A few dressed operators in place of all of T1 and T2: 8 electrons in 6 orbitals of [O=CHO···CH₃···H]⁻ with C1 1.65 Å from O5 and 1.76 Å from H9

The reacting complex [O=CHO···CH₃···H]⁻, with C1 1.65 Å from O5 and 1.76 Å from H9, in a straight line. Bond lengths in Å: C1–H3 1.08. We keep 8 electrons in 6 localized RHF/6-31G orbitals, and freeze the other 26. Filled in the mean field: 1 = sp(O5), 2 = σ(C1–O5), 3 = σ(C1–H3), 4 = σ(C1–H9). Empty: 5 = σ*(O5–C1–H9), 6 = σ*(C1–H3).

H = Σ h_pq E_pq + ½ Σ (pq|rs)(E_pq E_rs − δ_qr E_ps), where E_pq = a_p†a_q + b_p†b_q, and a and b annihilate up and down electrons. Our bounds are for this finite model, defined by these rounded integrals, with h_pq = h_qp, (pq|rs) = (qp|rs) = (rs|pq) and all others zero. Repulsion integrals under 10 were replaced by their mean field. All energies are in millihartree.
h11 = −3468, h22 = −3673, h33 = −2994, h44 = −1935, h55 = −2486, h66 = −2044, h12 = −283, h13 = 5, h14 = 15, h15 = −87, h16 = −16, h23 = −116, h24 = 110, h25 = −217, h26 = 34, h34 = −11, h35 = 74, h36 = −216, h45 = −335, h56 = 85
(11|11) = 885, (11|22) = 612, (11|33) = 246, (11|44) = 164, (11|55) = 362, (11|66) = 244, (22|22) = 799, (22|33) = 349, (22|44) = 210, (22|55) = 485, (22|66) = 340, (33|33) = 704, (33|44) = 302, (33|55) = 457, (33|66) = 645, (44|44) = 514, (44|55) = 352, (44|66) = 290, (55|55) = 547, (55|66) = 446, (66|66) = 640
(12|12) = 43, (15|15) = 17, (25|25) = 108, (35|35) = 31, (36|36) = 160, (45|45) = 79, (56|56) = 26
(11|12) = 11, (11|16) = 16, (11|24) = 19, (11|25) = 151, (11|26) = −25, (11|34) = −10, (11|35) = −23, (11|36) = 27, (11|45) = 62, (11|56) = −27, (22|12) = 49, (22|15) = 32, (22|23) = 21, (22|25) = 141, (22|26) = −19, (22|34) = −17, (22|35) = −36, (22|36) = 56, (22|45) = 91, (22|56) = −39, (33|15) = 18, (33|24) = −30, (33|25) = −68, (33|26) = 24, (33|45) = 74, (44|25) = −47, (44|34) = 16, (44|35) = 22, (44|36) = 25, (44|45) = −84, (44|56) = 15, (55|12) = 22, (55|15) = 24, (55|24) = −23, (55|25) = −34, (55|36) = 106, (55|45) = 69, (66|15) = 18, (66|24) = −28, (66|25) = −65, (66|26) = 23, (66|36) = −20, (66|45) = 72
(12|15) = 25, (12|25) = 13, (23|35) = −14, (23|36) = 11, (23|56) = −11, (24|25) = 23, (24|36) = −12, (24|45) = −15, (25|26) = −16, (25|36) = −28, (25|56) = −10, (34|35) = 14, (34|56) = 11, (35|56) = 26, (36|45) = 31

Can we bound the energy E of the lowest singlet to within 0.15 with a few well-chosen sums of cubic operators? The variational 2-RDM (two-electron reduced density matrix) lower bound, or bootstrap, is a semidefinite program. Its unknowns are the one- and two-body moments (expectation values), and it minimizes ⟨H⟩ under conditions that the true state meets. The moments that it finds, the minimizer, need not be those of any state. They can be taken real, and averaged over spin rotations. We start with the sum rules ⟨N⟩ = 8, ⟨E_pq N⟩ = 8⟨E_pq⟩ and ⟨S²⟩ = 0, and with ⟨O†O⟩ ≥ 0 for every O that removes two electrons (the P condition), adds two (Q) or moves one (G). The three-index conditions T1 and T2 are large, so we impose them only on a few chosen operators, such as eigenvectors of their matrices at the current minimizer. Each can give a separate inequality, or a row of a small matrix, which covers their combinations too. At each step we try further conditions, shortlist them by their results, and from that list keep the cheapest that meets the target, or else the cheapest that gains at least half as much as the best.

For orbital 1, say, α1 = a1†a1, β1 = b1†b1, α1′ = 1 − α1, n1 = E11, m1 = 2 − n1, S1 is its spin, and z1 and d1 project on zero and double occupation. A configuration lists the number of electrons in each orbital. The upper bound comes from a trial state, here the lowest singlet eigenvector, at −13823.693. Its main configurations, with their weights rounded down, are 222200 97.7%, 220202 0.78%, 222020 0.59%, 202220 0.33%, 222110 0.16%, 221111 0.14%. Numbers are computed in floating point unless they are called proved. Proved bounds are rounded outwards. Unproved energies and gains can be off by 1 in their last digit, as we round them so that they add up. Working uses the printed numbers, an expectation value given without working uses the unrounded moments, and a 0 may be a small number rounded.

Step 1. P, Q and G give −13824.646, which leaves a gap of 0.953. We show a few of the moments, rounded, in units of 10⁻⁴. We mostly pick ones that differ a lot from the trial state's, or that a test below depends on.
moment | meaning | trial state | minimizer
z3 | σ(C1–H3) empty | 82 | 89
m3m4 | holes in σ(C1–H3) times holes in σ(C1–H9) | 20 | 51
m3n5 | holes in σ(C1–H3) times electrons in σ*(O5–C1–H9) | 43 | 88
n5n6 | electrons in σ*(O5–C1–H9) times electrons in σ*(C1–H3) | 29 | 83
S3·S5 | spin correlation of σ(C1–H3) and σ*(O5–C1–H9) | 1 | 5
E53² | a pair from σ(C1–H3) to σ*(O5–C1–H9) | −347 | −562
E54² | a pair from σ(C1–H9) to σ*(O5–C1–H9) | −1534 | −1585
Against the trial state, the minimizer changes the terms of H that move no electrons by +1.70. Among the others, it saves most on moving a pair from σ(C1–H3) to σ*(O5–C1–H9) (−0.67), then a pair from σ(C1–H9) to σ*(O5–C1–H9) (−0.40), then two electrons from σ(C1–H3) and σ(C1–H9) to σ*(O5–C1–H9) and σ*(C1–H3) (−0.33).
With K = n5 + n6 electrons excited, ⟨K(K − 1)⟩/⟨K⟩ would be 1 for double excitations alone. It is 0.98 in the trial state and 1.21 in the minimizer, whose excitations come in larger bunches.

Erdahl's T1 condition is ⟨O†O + OO†⟩ ≥ 0 for any sum O of products of three annihilators. The three-body terms cancel. T2 is like T1, but for products of a creator followed by two annihilators.
We count one eigenvector for each spin multiplet, and mark the quartets with a star. T1's lowest eigenvalues are −13, −12, −10, −8.1, −6.7, −5.2, −3.1, −1.8, −0.5, −0.1. T2's lowest eigenvalues are −21, −21, −20, −19, −18, −17, −17, −15, −14, −14*.

To find the numbered tests, we scan thousands of simple three-index inequalities at the minimizer, and pick a few that it breaks, favouring short ones with a large estimated gain.

(1) This tests the spins and occupations of σ(C1–H3), σ*(O5–C1–H9) and σ*(C1–H3) with the T2 operators u = b3†a3a6 and v = b5†a5a6, writing (u,v) for ⟨u†v + vu†⟩.
(u,u) = ⟨α3β3′α6 + α3′β3α6′⟩ = ⟨½ m3 − z3 + ⅔ S3·S6⟩ = ½(195) − 89 + ⅔(−16) ≈ −2.2, which is already impossible
(v,v) = ⟨α5β5′α6 + α5′β5α6′⟩ = ⟨½ n5 − d5 + ⅔ S5·S6⟩ = ½(260) − 110 + ⅔(−4) ≈ 17.3
(u,v) = ⟨−a3†b5†b3a5⟩ = ⟨⅔ S3·S5⟩ = ⅔(5) ≈ 3.3
For O = 9u − v, (O,O) = 81(−2.2) + 17.3 − 18(3.3) ≈ −220, which is impossible. The trial state gives 104.

T2′ extends T2 by letting each of its two squares add its own single annihilators, on any of the same orbitals, to O. Three sets in braces give the orbitals for each of O's three factors. Eigenvectors halfway to the trial state are taken at the mean of its moments and the minimizer's. Hastings's perturbative operators are [T, a_p] for empty p and [T†, a_p] for filled p, where T = ½ Σ (pi|qj) E_pi E_qj/(ε_i + ε_j − ε_p − ε_q), over filled i, j and empty p, q, has the double excitations of first-order perturbation theory, and ε is the diagonal of the Fock matrix.
A condition's cost is its number of Lagrange multipliers: one for an equation or inequality, and r(r + 1)/2 for each spin block with r rows, which makes 2034 for P, Q and G. Its gain is the rise in the bound when we add it and solve again.
To search for good orbitals for a type of condition, we estimate the gains of many choices, solve with up to three of the most promising, and list the best. Other candidates may just take the orbitals of a numbered test. In all we solve with 13 conditions, and list 12.
condition | cost | gain
lowest T1 eigenvector | 1 | 0.236
(1) with any coefficients | 3 | 0.082
8 lowest T1 eigenvectors as separate inequalities | 8 | 0.279
8 lowest T2 eigenvectors as separate inequalities | 8 | 0.342
8 lowest T2 eigenvectors halfway to the trial state as one matrix | 29 | 0.577
8 lowest T1 eigenvectors as one matrix | 36 | 0.410
8 lowest T2 eigenvectors as one matrix | 36 | 0.417
T2 on {3,4}†{3}{5,6} | 46 | 0.136
11 lowest T1 eigenvectors as one matrix | 66 | 0.431
16 lowest T2 eigenvectors as one matrix | 88 | 0.508
T2′ on the commutators [H, a_p] | 171 | 0.000
T2′ on the perturbative operators | 171 | 0.089
We keep the 8 lowest T2 eigenvectors as separate inequalities, and the gap falls to 0.611.

Step 2.
moment | meaning | trial state | minimizer
z3 | σ(C1–H3) empty | 82 | 86
m3n5 | holes in σ(C1–H3) times electrons in σ*(O5–C1–H9) | 43 | 63
n5n6 | electrons in σ*(O5–C1–H9) times electrons in σ*(C1–H3) | 29 | 57
S3·S4 | spin correlation of σ(C1–H3) and σ(C1–H9) | −2 | −4
E63² | a pair from σ(C1–H3) to σ*(C1–H3) | −1770 | −1793

T1's lowest eigenvalues are −7.4, −7.1, −5.3, −3.6, −2.5, −1.8, −0.7, −0.3, 0.0. T2's lowest eigenvalues are −14, −11, −10, −9.6, −9.2, −8.8, −8.3, −7.8*, −7.5, −7.0*. The lowest eigenvector of T2 begins 0.45 a5†b6a3 + 0.37 a3†a5b3 + 0.36 a5†b5a5 − 0.31 a3†b5a3 + 0.30 b5†b6b3. These terms carry 66% of its weight, and on their own give ⟨O†O + OO†⟩ = 942, so the small terms are what makes it negative.

(2) This tests the spins and occupations of σ(C1–H3), σ(C1–H9) and σ*(C1–H3) with the T2 operators u = b3†a3a6 and v = b4†a4a6.
(u,u) = ⟨α3β3′α6 + α3′β3α6′⟩ = ⟨½ m3 − z3 + ⅔ S3·S6⟩ = ½(192) − 86 + ⅔(−16) ≈ −0.7, which is already impossible
(v,v) = ⟨α4β4′α6 + α4′β4α6′⟩ = ⟨½ m4 − z4 + ⅔ S4·S6⟩ = ½(164) − 64 + ⅔(2) ≈ 19.3
(u,v) = ⟨−a3†b4†b3a4⟩ = ⟨⅔ S3·S4⟩ = ⅔(−4) ≈ −2.7
For O = 10u + v, (O,O) = 100(−0.7) + 19.3 + 20(−2.7) ≈ −105, which is impossible. The trial state gives 115.

We solve with 11 conditions, and list 10.
condition | cost | gain
lowest T1 eigenvector | 1 | 0.080
(2) with any coefficients | 3 | 0.024
8 lowest T1 eigenvectors as separate inequalities | 8 | 0.147
8 lowest T2 eigenvectors as separate inequalities | 8 | 0.158
9 lowest T1 eigenvectors as separate inequalities | 9 | 0.147
8 lowest T2 eigenvectors as one matrix | 29 | 0.225
8 lowest T2 eigenvectors halfway to the trial state as one matrix | 29 | 0.279
8 lowest T1 eigenvectors as one matrix | 36 | 0.212
8 lowest T2 eigenvectors in one matrix with those kept | 121 | 0.322
T1 on {3,5}{3,4,6}{4,5,6} | 181 | 0.110
We keep the 8 lowest T2 eigenvectors halfway to the trial state as one matrix, and the gap falls to 0.332.

Step 3.
moment | meaning | trial state | minimizer
m4 | holes in σ(C1–H9) | 156 | 163
z3 | σ(C1–H3) empty | 82 | 83
n5n6 | electrons in σ*(O5–C1–H9) times electrons in σ*(C1–H3) | 29 | 38
E63² | a pair from σ(C1–H3) to σ*(C1–H3) | −1770 | −1791
E64E43 | electrons from σ(C1–H9) to σ*(C1–H3) and from σ(C1–H3) to σ(C1–H9) | −18 | −12

T1's lowest eigenvalues are −4.2, −3.0, −2.5, −1.9, −1.4, −0.9, −0.3, −0.3, 0.0. T2's lowest eigenvalues are −7.5, −6.6, −6.5, −5.1, −5.0*, −4.9*, −4.8, −4.6, −4.5, −3.8. The lowest eigenvector of T2 begins 0.38 a5†b6a3 − 0.33 a5†a6b3 + 0.29 b4†b6b3 + 0.26 a4†b6a3 + 0.26 a5†a6b5. These terms carry 47% of its weight, and on their own give ⟨O†O + OO†⟩ = 8.

(3) This tests the amplitude for moving an electron from σ(C1–H3) to σ(C1–H9) with the T2 operators u = b3†a3a6, v = b4†a3a6 and w = b4†a3a4.
(u,u) = ⟨α3β3′α6 + α3′β3α6′⟩ = ⟨½ m3 − z3 + ⅔ S3·S6⟩ = 0
(v,v) = ⟨α3β4′α6 + α3′β4α6′⟩ = ⟨½ m3 − ¼ m3m4 − ¼ m3n6 + ¼ m4n6 + ⅓ S3·S4 + ⅓ S3·S6 + ⅓ S4·S6⟩ = 1
(w,w) = ⟨α3α4β4′ + α3′α4′β4⟩ = ⟨½ m4 − z4 + ⅔ S3·S4⟩ = 17
(u,v) = ⟨b4†b3α3′ − b4†b3α6⟩ = ⟨½ E43m3 − ⅓ E43n6 − ⅙ E63E46⟩ = 1
(u,w) = ⟨−a6†b4†b3a4⟩ = ⟨⅙ E63m4 − ⅓ E64E43⟩ = −3
(v,w) = ⟨−a6†a4α3′ + a6†a4β4′⟩ = ⟨½ E64m4 − ⅙ E64m3 − ⅙ E63E34⟩ = −1
For O = 7u − 3v + w, (O,O) = 49(0) + 9(1) + 17 − 42(1) + 14(−3) − 6(−1) = −52, which is impossible. The trial state gives 49. Mixing in 52/101 ≈ 51% of the trial state would repair it, so alone it can close at most that much of the gap.

We solve with 11 conditions, and list 10.
condition | cost | gain
lowest T2 eigenvector | 1 | 0.073
(3) alone | 1 | 0.015
8 lowest T1 eigenvectors as separate inequalities | 8 | 0.084
8 lowest T2 eigenvectors as separate inequalities | 8 | 0.100
9 lowest T1 eigenvectors as separate inequalities | 9 | 0.084
8 lowest T2 eigenvectors as one matrix | 24 | 0.127
7 lowest T1 eigenvectors halfway to the trial state as one matrix | 28 | 0.142
8 lowest T1 eigenvectors as one matrix | 36 | 0.128
T1 on {6}{2,3,4,6}{2,3,5,6} | 192 | 0.041
8 lowest T2 eigenvectors in one matrix with those kept | 237 | 0.177
We keep the 8 lowest T2 eigenvectors as separate inequalities, and the gap falls to 0.232.

Step 4. The unit is now 10⁻⁵.
moment | meaning | trial state | minimizer
z3 | σ(C1–H3) empty | 824 | 828
m3n6 | holes in σ(C1–H3) times electrons in σ*(C1–H3) | 3408 | 3475
n5n6 | electrons in σ*(O5–C1–H9) times electrons in σ*(C1–H3) | 286 | 362
S5·S6 | spin correlation of σ*(O5–C1–H9) and σ*(C1–H3) | −27 | −14
E63² | a pair from σ(C1–H3) to σ*(C1–H3) | −17700 | −17858
Against the trial state, the minimizer changes the terms of H that move no electrons by +0.330. Among the others, it saves most on moving a pair from σ(C1–H3) to σ*(C1–H3) (−0.253), then two electrons from σ(C1–O5) and σ(C1–H3) to σ*(O5–C1–H9) and σ*(C1–H3) (−0.109), then two electrons from σ(C1–H3) and σ(C1–H9) to σ*(O5–C1–H9) and σ*(C1–H3) (−0.103).

T1's lowest eigenvalues are −32, −23, −17, −11, −6.7, −6.5, −3.7, −2.4. T2's lowest eigenvalues are −50, −46, −41, −35, −35*, −34, −28, −26*, −25, −24. The lowest eigenvector of T2 begins 0.41 a5†a6b3 + 0.36 a6†b6a5 − 0.23 b2†b6b3 − 0.21 a6†a6b5 + 0.21 b5†b6b3. These terms carry 44% of its weight, and on their own give ⟨O†O + OO†⟩ = 85.

(4) This tests the amplitude for moving an electron from σ(C1–H3) to σ(C1–H9) with the T2 operators u = b3†a3a6, v = b2†a3a6 and w = b4†a3a6.
(u,u) = ⟨α3β3′α6 + α3′β3α6′⟩ = ⟨½ m3 − z3 + ⅔ S3·S6⟩ = 7
(v,v) = ⟨β2′α3α6 + β2α3′α6′⟩ = ⟨½ m3 − ¼ m2m3 + ¼ m2n6 − ¼ m3n6 + ⅓ S2·S3 + ⅓ S2·S6 + ⅓ S3·S6⟩ = 28
(w,w) = ⟨α3β4′α6 + α3′β4α6′⟩ = ⟨½ m3 − ¼ m3m4 − ¼ m3n6 + ¼ m4n6 + ⅓ S3·S4 + ⅓ S3·S6 + ⅓ S4·S6⟩ = 19
(u,v) = ⟨b3†b2α3′ − b3†b2α6⟩ = ⟨½ m3E32 − ⅓ E32n6 − ⅙ E62E36⟩ = 11
(u,w) = ⟨b4†b3α3′ − b4†b3α6⟩ = ⟨½ E43m3 − ⅓ E43n6 − ⅙ E63E46⟩ = 13
(v,w) = ⟨b4†b2α3′ − b4†b2α6⟩ = ⟨⅓ E42m3 − ⅓ E42n6 − ⅙ E43E32 − ⅙ E62E46⟩ = −3
For O = 2u − v − w, (O,O) = 4(7) + 28 + 19 − 4(11) − 4(13) + 2(−3) = −27, which is impossible. The trial state gives 28.7.

We solve with 11 conditions, and list 9.
condition | cost | gain
lowest T1 eigenvector | 1 | 0.033
lowest T2 eigenvector | 1 | 0.044
(4) with any coefficients | 6 | 0.005
8 lowest T1 eigenvectors as separate inequalities | 8 | 0.046
8 lowest T2 eigenvectors as separate inequalities | 8 | 0.054
8 lowest T2 eigenvectors as one matrix | 24 | 0.062
8 lowest T1 eigenvectors as one matrix | 36 | 0.063
T1 on {3}{2,3,6}{2,3,4,5} | 135 | 0.009
8 lowest T2 eigenvectors in one matrix with those kept | 393 | 0.100
We keep the 8 lowest T2 eigenvectors in one matrix with those kept, and the gap falls to 0.132.

These four additions cost 438, and meet the target. Leaving out each addition in turn would lose 0.000, 0.000, 0.000 and 0.100. So step 2's addition, the costliest that the target can spare, could now be dropped, which would save 29 and leave a gap of 0.132. For comparison, P, Q and G would leave 0.159 with all of T1 at a cost of 2695, or 0.004 with all of T2′ at a cost of 30201.

For the conditions that we kept, the Lagrange multipliers write H as a constant plus terms with nonnegative expectation values (a sum-of-squares certificate, too long to print). Rounding them and the trial state, checking in exact arithmetic and rounding the result outwards proves −13823.825 ≤ E ≤ −13823.693.
Evaluating the certificate in the trial state shows where the remaining gap is, rounded so as to add up: 0.001 in P, 0.009 in Q, 0.085 in G and 0.037 in step 4's addition. The other conditions have under 0.001 each.